Weighted Anderson clusters for the spin-½ Heisenberg checkerboard ladder

Each cell n ∈ ℤ has spins aₙ, bₙ, cₙ and dₙ of length ½ (ħ = 1), and

H = Σₙ [aₙ·cₙ + bₙ·dₙ + cₙ·aₙ₊₁ + dₙ·bₙ₊₁ + aₙ·bₙ + cₙ·dₙ + 2 (aₙ·dₙ + bₙ·cₙ)].

Bound the ground-state energy per cell, e, by sharing each coupling among its copies in a finite cluster, equally and then optimally.

Gaps come from the printed, rounded bounds.

If the translates of K add up to H, then e is at least K's lowest level. All bounds are verified and rounded outwards. On the consecutive sites a₁, b₁, c₁, d₁, a₂, b₂ (written a₁…b₂), equal shares give

K = a₁·c₁ + b₁·d₁ + c₁·a₂ + d₁·b₂ + (1/2) (a₁·b₁ + a₂·b₂) + c₁·d₁ + 2 (a₁·d₁ + b₁·c₁).

The sectors of K begin at −3.545 for total spin 0 (5 multiplets), −3.171 for 1 (9), −0.823 for 2 (5) and 2.5 for 3 (1). The lowest is a root of 4λ⁴ + 24λ³ + 39λ² + 14λ − 3. So e ≥ −3.545.

The lowest multiplet has ⟨a₁·b₁⟩ = 0.02 and ⟨a₂·b₂⟩ = −0.69. To first order, moving part of a positive coupling to a copy with a higher mean raises the level. Optimizing and rounding gives

K = a₁·c₁ + b₁·d₁ + c₁·a₂ + d₁·b₂ + a₁·b₁ + c₁·d₁ + 2 a₁·d₁ + 2 b₁·c₁.

The sectors of K begin at −3.244 for total spin 0, −3.231 for 1, −0.873 for 2 and 2.5 for 3. The lowest is a root of 16λ⁴ + 96λ³ + 168λ² + 80λ − 3. So e ≥ −3.244. This cluster's −3.235 in the table below uses the shares before rounding.

Matrix-product states of bond dimension χ give e ≤ −2.271 (χ = 2), −3.036 (χ = 4), −3.1057 (χ = 8), −3.1078 (χ = 16) and −3.1080 (χ = 32 to 48). For 13 of the 31 clusters tried, picked by their results, the table has the lower bound with equal shares, that level's total spin, and the bound with optimized shares. A gap is the distance to −3.1080 as a fraction of |e| ≈ 3.1080.

cluster | spins | states | equal shares | total spin | gap | optimized | gap | time
a₁…b₂ | 6 | 64 | −3.545 | 0 | 14% | −3.235 | 4.1% | 0.03 s
a₁…c₂ | 7 | 128 | −3.342 | ½ | 7.5% | −3.235 | 4.1% | 0.05 s
a₁…d₂ | 8 | 256 | −3.235 | 0 | 4.1% | −3.235 | 4.1% | 0.04 s
a₁…a₃ | 9 | 512 | −3.220 | ½ | 3.6% | −3.155 | 1.5% | 0.1 s
a₁…b₃ | 10 | 1024 | −3.390 | 0 | 9.1% | −3.130 | 0.71% | 0.1 s
c₁…a₄ | 11 | 2048 | −3.378 | ½ | 8.7% | −3.130 | 0.71% | 0.4 s
a₁…d₃ | 12 | 4096 | −3.173 | 0 | 2.1% | −3.130 | 0.71% | 3 s
b₁…a₄ | 12 | 4096 | −3.209 | 0 | 3.2% | −3.1126 | 0.15% | 1 s
c₁…b₄ | 12 | 4096 | −3.615 | 0 | 16% | −3.130 | 0.71% | 2 s
d₁…c₄ | 12 | 4096 | −3.209 | 0 | 3.2% | −3.1126 | 0.15% | 1 s
a₁…a₄ | 13 | 8192 | −3.167 | ½ | 1.9% | −3.1126 | 0.15% | 5 s
a₁…b₄ | 14 | 16384 | −3.316 | 0 | 6.7% | −3.11241 | 0.14% | 5 s
c₁…d₄ | 14 | 16384 | −3.316 | 0 | 6.7% | −3.11241 | 0.14% | 6 s

So −3.11241 ≤ e ≤ −3.1080. The lower bound comes from the row a₁…b₄, by a separate certificate that is not printed. Optimized, a₁…a₃ already beats the −3.167 of 13 spins with equal shares. The cluster a₁…d₃, which cuts c₀·a₁, d₀·b₁ on the left and c₃·a₄, d₃·b₄ on the right, leaves an optimized gap of 0.0220, which is 4.8 times the 0.0046 of d₁…c₄, which cuts b₁·d₁, c₁·a₂, c₁·d₁, a₁·d₁ on the left and b₄·d₄, c₄·a₅, c₄·d₄, a₄·d₄ on the right. On c₁…a₄ optimizing gains 0.248. With the rest kept equal, reweighting aₙ·cₙ, bₙ·dₙ, cₙ·aₙ₊₁, dₙ·bₙ₊₁, aₙ·bₙ and cₙ·dₙ alone recovers 95% of the unrounded gain; aₙ·dₙ and bₙ·cₙ alone, 1% (separate gains need not add up).

On c₁…d₄, the rounded shares below, listed from left to right, prove e ≥ −3.1134. This cluster's −3.11241 in the table above uses the shares before rounding. At the optimum, some state of the lowest level gives all copies of a term one mean. The means are uncertified.

term | copies' means at equal shares | new shares | common mean at the optimum | trial state
aₙ·cₙ | 0.01, −0.04, −0.05 | 0.47, 0.5, 0.03 | −0.0002 | −0.00003
bₙ·dₙ | 0.01, −0.04, −0.05 | 0.47, 0.5, 0.03 | −0.0002 | −0.00003
cₙ·aₙ₊₁ | −0.17, −0.12, −0.12 | 0.24, 0.5, 0.26 | −0.128 | −0.117
dₙ·bₙ₊₁ | −0.17, −0.12, −0.12 | 0.23, 0.51, 0.26 | −0.128 | −0.117
aₙ·bₙ | −0.01, 0.04, 0.04 | 0.47, 0.49, 0.04 | −0.0004 | −0.0004
cₙ·dₙ | −0.68, −0.02, 0.04, 0.05 | 0, 0.48, 0.49, 0.03 | −0.0004 | −0.0004
aₙ·dₙ | −0.70, −0.72, −0.73 | 0.94, 1, 0.06 | −0.714 | −0.718
bₙ·cₙ | −0.70, −0.72, −0.73 | 0.94, 1, 0.06 | −0.714 | −0.718

Periodic rings have the uncertified energies per cell −3.2343 for 2 cells (below [−3.11241, −3.1080]), −3.1087 for 3 (inside) and −3.112345 for 4 (inside).

With coupling J on aₙ·dₙ and bₙ·cₙ, the cluster a₁…b₂ has these rounded best shares. The upper bounds use χ ≤ 16.

J | equal-share bound | shares of aₙ·bₙ | e ≥ | e ≤
0.5 | −2.371 | 0.48, 0.52 | −2.371 | −2.119
1 | −2.152 | 0.5, 0.5 | −2.152 | −2.034
3 | −4.996 | 1, 0 | −4.648 | −4.568
4 | −6.469 | 1, 0 | −6.106 | −6.050